Sturmian bounds for H₁₄¹³⁺ as a bicapped hexagonal antiprism

Nuclei 1–6 (charge 1) are at height z = 0.4, 1 from the z axis, at azimuths 0°, 60°, …, 300°; nuclei 7–12 (charge 1) are at height z = −0.4, 1 from the z axis, at azimuths 30°, 90°, …, 330°; nucleus 13 (charge 1) is at (0,0,1.4); nucleus 14 (charge 1) is at (0,0,−1.4). They are held fixed. An electron in ℝ³, at distances r₁, …, r₁₄ from them, has H = −½Δ − 1/r₁ − … − 1/r₁₄ in atomic units. We enclose its ground energy E.

Bounds are rounded outwards (lower ones down, upper ones up), and the ratios Mv/v up for E's lower bound and down for its upper one. Gaps and percentages of −E come from the printed bounds.

The point group D₆d makes the sites within {1–12} and {13,14} equivalent. The table gives the distances Rᵢⱼ, the potential of the other charges Zⱼ, and ⟨H⟩ (rounded up) in each nucleus's own 1s orbital. Distances, overlaps and matrices are shown rounded, but used unrounded.
site | to 1–12 | to 13,14 | Σ Zⱼ/Rᵢⱼ | 1s energy
1 | 0.953 (×2), 1 (×2), 1.62 (×2), 1.73 (×2), 2, 2.09 (×2) | 1.41, 2.06 | 9.13 | −8.06
13 | 1.41 (×6), 2.06 (×6) | 2.8 | 7.51 | −7.25
Site 1 gives E ≤ −8.06, and merging all 14 units of charge gives E ≥ −98.

In the inner product of −½Δ + k²/2, k/rᵢ = Σₙ Pᵢₙ/n, where Pᵢₙ projects on the n² Sturmians of shell n about site i (hydrogen orbitals, all with exponent k). So H ≥ −k²/2 exactly when K = Σ ZᵢPᵢₙ/n is at most k (Birman–Schwinger). Past shell N, replacing 1/n by 1/(N+1) raises K and gives a lower bound on E, while replacing it by 0 gives an upper bound. As Σₙ Pᵢₙ = 1, either leaves a finite matrix.

For N = 1, K ≤ 7 + ½Σ ZᵢPᵢ₁, and that sum's nonzero eigenvalues are those of Mᵢⱼ = S(Rᵢⱼ)Zⱼ, with the overlap S(R) = (1+kR)e^(−kR). For a positive v, the top one lies between the least and greatest (Mv)ᵢ/vᵢ (Collatz–Wielandt). At k = 7.6, S(0.953) = 0.0059, S(1) = 0.0043 and the rest are under 0.0005. With v = 1 the greatest ratio is 1.021. So K ≤ 7 + 1.021/2 ≤ 7.6, and E ≥ −28.88.
For the upper bound, K ≥ Σ ZᵢPᵢ₁. At k = 2.55, S(0.953) = 0.302, S(1) = 0.277, S(1.41) = 0.125, S(1.62) = 0.082, S(1.73) = 0.065, S(2) = 0.037, S(2.06) = 0.033, S(2.09) = 0.031 and S(2.8) = 0.0065. With v = 1 on {1–12} alone the least ratio is 2.550. So K reaches 2.550 ≥ 2.55, and E ≤ −3.25125.

More shells, with k tuned, give these bounds in interval arithmetic. Only functions invariant under D₆d are needed, as the ground state is positive.
N | functions | tail 14/(N+1) | lower | upper | gap/(−E) | time
1 | 2 | 7 | −28.3 | −3.3 | 230% | 20 ms
2 | 7 | 14/3 | −15.0 | −5.7 | 86% | 20 ms
3 | 16 | 7/2 | −11.8 | −8.0 | 35% | 10 ms
4 | 30 | 14/5 | −11.1 | −9.7 | 13% | 20 ms
6 | 77 | 2 | −10.885 | −10.811 | 0.68% | 20 ms
8 | 159 | 14/9 | −10.874 | −10.855 | 0.17% | 40 ms
12 | 463 | 14/13 | −10.8691 | −10.8633 | 0.053% | 0.2 s
16 | 1017 | 14/17 | −10.8679 | −10.8654 | 0.023% | 1.4 s
20 | 1894 | 2/3 | −10.8675 | −10.8663 | 0.011% | 4.6 s
From N = 12 to 20 the gap falls like N^−3.1. The upper bound passes site 1's −8.06 by N = 4. An uncertified Ritz calculation in 638 Gaussians gives −10.8669.

A cut only misprices the weight beyond it. Here, uncertified, are the N = 20 trial state's weights ⟨Pᵢₙ⟩ in percent, the Gaussians' ⟨1/rᵢ⟩ = −∂E/∂Zᵢ, and the same derivative of the N = 2 lower bound.
site | n=1 | 2 | 3 | 4 | 5 | 6 | n>6 | ⟨1/rᵢ⟩ | at N=2
1 | 5.5 | 17.4 | 28.9 | 26.8 | 15.0 | 5.0 | 1.4 | 0.907 | 1.92
13 | 0.8 | 5.3 | 18.5 | 33.4 | 29.1 | 10.6 | 2.3 | 0.679 | 1.61
So ⟨−½Δ⟩ ≈ −10.87 + 12×0.907 + 2×0.679 ≈ 1.4. Cutting only some sites from 12 shells to 2 drops the lower bound from −10.87 to −13.62 for {1–12} (25% of −E) and −11.38 for {13,14} (4.7%).

Changing the charge of {1–12}, at N = 12:
charge | E
0.25 | [−3.0821, −3.0806]
0.5 | [−5.5556, −5.5539]
0.75 | [−8.1743, −8.1712]
1 | [−10.8691, −10.8633]
1.25 | [−13.612, −13.601]
1.5 | [−16.388, −16.370]
E is concave in it, with slope −12⟨1/r₁⟩. So the chords from 1 to 0.75 and 1.25 prove 0.89 ≤ ⟨1/r₁⟩ ≤ 0.917.